Temple and Schur bounds for Cr₃Cu as a three-armed star

Sites 1, 3, 4 are Cr³⁺ (s = 3/2); site 2 is Cu²⁺ (s = 1/2). H = Σ J Sᵢ·Sⱼ over 3 bonds (model values, cm⁻¹):
J = 10 on 1–2, 1–3
J = 8 on 1–4
Bound E(S), the lowest energy of total spin S, and find the ground state's spin.

Bounds are rounded outwards (lower ones down, upper ones up), and the squared elements w and the terms of Schur's sum are rounded up. Errors and differences come from the printed numbers.

With S(…) summing spins, H is H₀ = 10 S₁·S(2,3,4) plus V = −2 S₁·S₄. If S(2,4) and S(2,3,4) have spins a and b, H₀ has Kambe's levels ε = −5 b(b+1) + 5 S(S+1) − 18.75. Also −2 S₁·S₄ ≥ −2×(3/2)×(3/2) = −4.5.

By Weyl, a sector's nth level is at least its nth ε − 4.5; ρ is this bound for n = 2. Its first Kambe state has ⟨H⟩ = η ≥ E, where each bond of V adds J × projection factors × the dot product of the groups it joins. V's squared elements w to other states follow from 6j symbols, and only nonzero ones are listed. Temple gives E ≥ η − Σw/(ρ − η) if η < ρ. The Schur complement gives E ≥ L if L < ρ and Σ w/(ε − 4.5 − L) ≤ η − L.

S = 2, 7 multiplets: (a, b) = (2, 7/2) at ε = −67.5, (1, 5/2) at −32.5, (2, 5/2) at −32.5, (1, 3/2) at −7.5, …
  η = −67.5 − 2×(3/7)×(−27/4) = −432/7, between −61.7143 and −61.7142, and ρ = −37.
  To (1, 5/2) at −32.5: w = 2²×3/7 < 1.715
  To (2, 5/2) at −32.5: w = 2²×27/49 < 2.205
  Temple: E ≥ −61.7143 − 3.92/24.7142 ≥ −61.873.
  Schur: L = −61.872 works, as 1.715/24.872 + 2.205/24.872 ≤ 0.069 + 0.0887 = 0.1577 ≤ 0.1577.

S = 1, 6 multiplets: (a, b) = (1, 5/2) at ε = −52.5, (2, 5/2) at −52.5, (1, 3/2) at −27.5, (2, 3/2) at −27.5, …
  η = −52.5 − 2×(1/2)×(−21/4) = −47.25. The lowest ε is degenerate, so Weyl's E ≥ −57 stands.

Diagonalization certifies −61.838535 ≤ E(2) ≤ −61.838534. Errors from that upper end, relative to η − E ≈ −61.7142 + 61.838534 = 0.124334, with Schur and Ritz keeping the lowest Kambe states exactly:
  Weyl: ≥ −72 (8173%)
  Temple: ≥ −61.873 (28%)
  1 state: ≥ −61.872 (27%), ≤ −61.7142 (100%)
  3 states: ≥ −61.838612 (0.063%), ≤ −61.83769 (0.68%)
  5 states: ≥ −61.838535 (<0.01%), ≤ −61.838530 (<0.01%)

For other spins Weyl gives E(0) ≥ −42 from (1, 3/2), E(3) ≥ −42 from (2, 7/2), E(4) ≥ −2 from (2, 7/2), and no less for the rest. So S = 2 is lowest, by between −57 + 61.838534 = 4.838534 and −47.25 + 61.838535 = 14.588535 cm⁻¹.